Three lower bounds compared for a linear rotor in an axial field

(a) A linear rotor has H = L² + V with V = 2 cos θ, in units of its rotational constant. E₀ is its lowest energy with L_z = 1. Bound E₀ by a solvable potential, by a factorization and by Temple's inequality.
(b) As in (a), with V = 4 cos θ.

Bounds are rounded outwards (lower ones down, upper ones up), and energy variances are rounded up. Gaps, percentages and ratios of misses come from the rounded numbers as printed.

(a) Writing ψ = f(θ) sin θ e^(iϕ) turns H into −∇² + V on f, where ∇²f = f″ + 3f′ cot θ, with weight sin³θ, and V gains the constant 2. With c = cos θ ∈ [−1, 1] and the constant 2 included, V = 2c + 2.

Without V, level n is n(n + 3). Since
  V = 2c + 2 = 2(c + 1) ≥ 0
min–max gives E₀ ≥ 0.

For real W(θ), integrating ‖f′ + Wf‖² by parts gives H = A†A + U, with A = d/dθ + W and U = V + div W − W², where div W = W′ + 3W cot θ. As A†A ≥ 0, E₀ ≥ inf U, and a number lies under U if the difference can be written with no negative term. With W = (bc + a) sin θ, U = b²c⁴ + 2abc³ + (a² − b² + 5b)c² + (−2ab + 4a + 2)c − a² − b + 2, and inf U is largest near a = −0.490 and b = −0.0402. For W = (−c/25 − 49/100) sin θ,
  div W = −c²/5 − 49c/25 + 1/25 and W² = −c⁴/625 − 49c³/1250 − 477c²/2000 + 49c/1250 + 2401/10000
  U = c⁴/625 + 49c³/1250 + 77c²/2000 + c/1250 + 17999/10000
  U − 3599/2000 = (1/2500)(c + 1)² + c²(c + 1)(c/625 + 47/1250) + c²/2000 ≥ 0
so E₀ ≥ 3599/2000 = 1.7995.

Let E₁ be the next level in this sector. Without V, level n is n(n + 3). Since
  V = 2c + 2 = 2(c + 1) ≥ 0
min–max gives E₁ ≥ 4. If E₁ ≥ ρ, then (H − E₀)(H − ρ) ≥ 0, so a state of mean energy η < ρ and variance σ² gives Temple's bounds η − σ²/(ρ − η) ≤ E₀ ≤ η.

For f = 1 − c/2 + c²/10, (H − 2)f = c³/5 − 1/5. Averaging over the normalized measure, ⟨cⁿ⁺²⟩/⟨cⁿ⟩ = (n + 1)/(n + 5) and odd moments vanish, so ⟨c²⟩ = 1/5, ⟨c⁴⟩ = 3/35 and ⟨c⁶⟩ = 1/21. Then
  ‖f‖² = ⟨c⁴/100 − c³/10 + 9c²/20 − c + 1⟩ = 3/3500 + 9/100 + 1 = 1909/1750
  (f, (H − 2)f) = ⟨c⁵/50 − c⁴/10 + c³/5 − c²/50 + c/10 − 1/5⟩ = −3/350 − 1/250 − 1/5 = −186/875
  ‖(H − 2)f‖² = ⟨c⁶/25 − 2c³/25 + 1/25⟩ = 1/525 + 1/25 = 22/525
so η = 2 + (−186/875)/(1909/1750) = 3446/1909 and σ² = (22/525)/(1909/1750) − (372/1909)² < 0.000442. Thus E₀ ≥ 3446/1909 − 0.000442/(4 − 3446/1909) > 1.804932.

So 1.804932 ≤ E₀ ≤ 1.805134, a gap of 0.0053% of the height above the bottom of the well (3.81). Numerically (uncertified) E₀ ≈ 1.8051039. On the same scale the lower bounds 0.000000, 1.799500 and 1.804932 miss it by 47%, 0.15% and 0.0045%, and the upper by 0.00079%. Here Temple's inequality comes 0.0056039/0.0001719 ≈ 33 times closer than the factorization.

(b) With c = cos θ ∈ [−1, 1] and the constant 2 included, V = 4c + 2.

Without V, level n is n(n + 3). Since
  V + 2 = 4c + 4 = 4(c + 1) ≥ 0
min–max gives E₀ ≥ −2.

With W = (bc + a) sin θ, U = b²c⁴ + 2abc³ + (a² − b² + 5b)c² + (−2ab + 4a + 4)c − a² − b + 2, and inf U is largest near a = −0.929 and b = −0.117. For W = (−c/8 − 15/16) sin θ,
  div W = −5c²/8 − 15c/4 + 1/8 and W² = −c⁴/64 − 15c³/64 − 221c²/256 + 15c/64 + 225/256
  U = c⁴/64 + 15c³/64 + 61c²/256 + c/64 + 319/256
  U − 249/200 = (c + 1/30)²[(c + 1)(c/64 + 209/960) + 1/200] + (7c/13500 + 457/540000) ≥ 0
so E₀ ≥ 249/200 = 1.245.

Without V, level n is n(n + 3). Since
  V + 2 = 4c + 4 = 4(c + 1) ≥ 0
min–max gives E₁ ≥ 4 − 2 = 2.

For f = 1 − c + c²/3, (H − 1)f = 4c³/3 − c²/3 − c + 1/3. Averaging over the normalized measure, ⟨cⁿ⁺²⟩/⟨cⁿ⟩ = (n + 1)/(n + 5) and odd moments vanish, so ⟨c²⟩ = 1/5, ⟨c⁴⟩ = 3/35 and ⟨c⁶⟩ = 1/21. Then
  ‖f‖² = ⟨c⁴/9 − 2c³/3 + 5c²/3 − 2c + 1⟩ = 1/105 + 1/3 + 1 = 47/35
  (f, (H − 1)f) = ⟨4c⁵/9 − 13c⁴/9 + 4c³/3 + 7c²/9 − 4c/3 + 1/3⟩ = −13/105 + 7/45 + 1/3 = 23/63
  ‖(H − 1)f‖² = ⟨16c⁶/9 − 8c⁵/9 − 23c⁴/9 + 14c³/9 + 7c²/9 − 2c/3 + 1/9⟩ = 16/189 − 23/105 + 7/45 + 1/9 = 25/189
so η = 1 + (23/63)/(47/35) = 538/423 and σ² = (25/189)/(47/35) − (115/423)² < 0.0246. Thus E₀ ≥ 538/423 − 0.0246/(2 − 538/423) > 1.2380.

So 1.2450 ≤ E₀ ≤ 1.2719, a gap of 0.51% of the height above the bottom of the well (5.27). Numerically (uncertified) E₀ ≈ 1.26985. On the same scale the lower bounds −2.0000, 1.2450 and 1.2380 miss it by 62%, 0.47% and 0.60%, and the upper by 0.039%. Here the factorization comes 0.03185/0.02485 ≈ 1.3 times closer than Temple's inequality.